Cutting [18]annulene into fragments: lower bounds in the Hubbard model

The molecule is C₁₈H₁₈, with the SMILES C1=CC=CC=CC=CC=CC=CC=CC=CC=C1. Its 18 carbons, numbered in that order, have one π orbital each, and the 18 bonds are 1–2–…–18 and 1–18. The Hamiltonian is H = −t Σ hᵢⱼ + U Σ nᵢ↑nᵢ↓, where hᵢⱼ = Σσ (c†ᵢσ cⱼσ + h.c.) hops along a bond. Here t = 1 and U = 4, so energies are in units of t.

We bound E₀, the lowest energy of this finite lattice model with 18 π electrons, using interacting pieces of at most four atoms.

Bounds are rounded outwards (lower ones down, upper ones up). Gaps and percentages come from the printed numbers.

From above, the best determinant found, which breaks spin symmetry with |n↑ − n↓| up to 0.77, gives −8.443 and a matrix-product state of bond dimension 200 gives E₀ ≤ −10.363, with a hopping energy of −17.6. For a lower bound, put xᵢ = nᵢ − 1 and qᵢ = xᵢ²/2. Since Σxᵢ = 0, the on-site terms equal 4Σqᵢ. If H is cut into pieces, E₀ is at least the sum of their lowest eigenvalues, each taken over all electron numbers N and spins S (Anderson's bound).

Start with the stars (an atom and its neighbours). Each term is shared equally among those of the 18 pieces that contain it. Like pieces share a row.

piece | how many | N, S | energy ≥
−(1/2)(h₁₂ + h₂₃) + (4/3)(q₁ + q₂ + q₃) | 18 | 3, 1/2 | −0.7932

So E₀ ≥ −18×0.7932 = −14.2776. The pieces' ground states disagree: ⟨q₁⟩ is 0.087 in {1, 2, 3} but 0.143 in {1, 2, 18} (the symmetry-averaged trial state has 0.101). Moving a little of a term to the piece where it contributes the higher energy raises the sum.

The next table tunes the shares, then adds a free-electron piece that spans the whole graph (its minimum is −Σ|one-electron levels|), and then lets overlapping pieces trade terms Sᵢ·Sⱼ, xᵢxⱼ and longer hops that cancel in the sum.

pieces | how many | atoms in each | equal | tuned | free piece | trades | gap/hopping energy | seconds
bonds | 18 | 2 | −22.25 | −22.25 | −18.87 | −18.87 | 48% | 0.2
stars | 18 | 3 | −14.28 | −12.98 | −12.98 | −12.98 | 15% | 0.4
connected sets of four | 18 | 4 | −14.09 | −12.25 | −12.25 | −11.68 | 7.5% | 0.7

For the connected sets of four, the three steps remove 49%, 0% and 15% of the equal shares' gap.

Here is a whole certificate on the connected sets of four, with the shares from the column “trades” rounded. Copies are images under the symmetries of H. A piece's slack is its mean in the symmetry-averaged trial state less its bound.

piece | copies | N, S | energy ≥ | slack
−0.29(h₁₂ + h₃₄) − 0.06h₁₄ − 0.36h₂₃ − 0.03(q₁ + q₄) + 2.03(q₂ + q₃) − 0.25(x₁x₂ + x₃x₄) + 0.5x₂x₃ − 0.05(S₁·S₂ + S₃·S₄) + 0.1S₂·S₃ | 18 | 4, 0 | −0.547 | 0.042
−0.06(h₁₂ + h₁,₁₈ + h₂₃ + h₃₄ + h₄₅ + h₅₆ + h₆₇ + h₇₈ + h₈₉ + h₉,₁₀ + h₁₀,₁₁ + h₁₁,₁₂ + h₁₂,₁₃ + h₁₃,₁₄ + h₁₄,₁₅ + h₁₅,₁₆ + h₁₆,₁₇ + h₁₇,₁₈) + 0.06(h₁₄ + h₁,₁₆ + h₂₅ + h₂,₁₇ + h₃₆ + h₃,₁₈ + h₄₇ + h₅₈ + h₆₉ + h₇,₁₀ + h₈,₁₁ + h₉,₁₂ + h₁₀,₁₃ + h₁₁,₁₄ + h₁₂,₁₅ + h₁₃,₁₆ + h₁₄,₁₇ + h₁₅,₁₈) | 1 | free | −1.863 | 0.589

So E₀ ≥ −18×0.547 − 1.863 = −11.709. The slacks of all copies add up to 1.345, which is this certificate's gap up to rounding, and 56% of that lies in the piece on {1, 2, 3, 4} and its images. The best entry in the table of all the cuts gives −11.68 ≤ E₀ ≤ −10.363.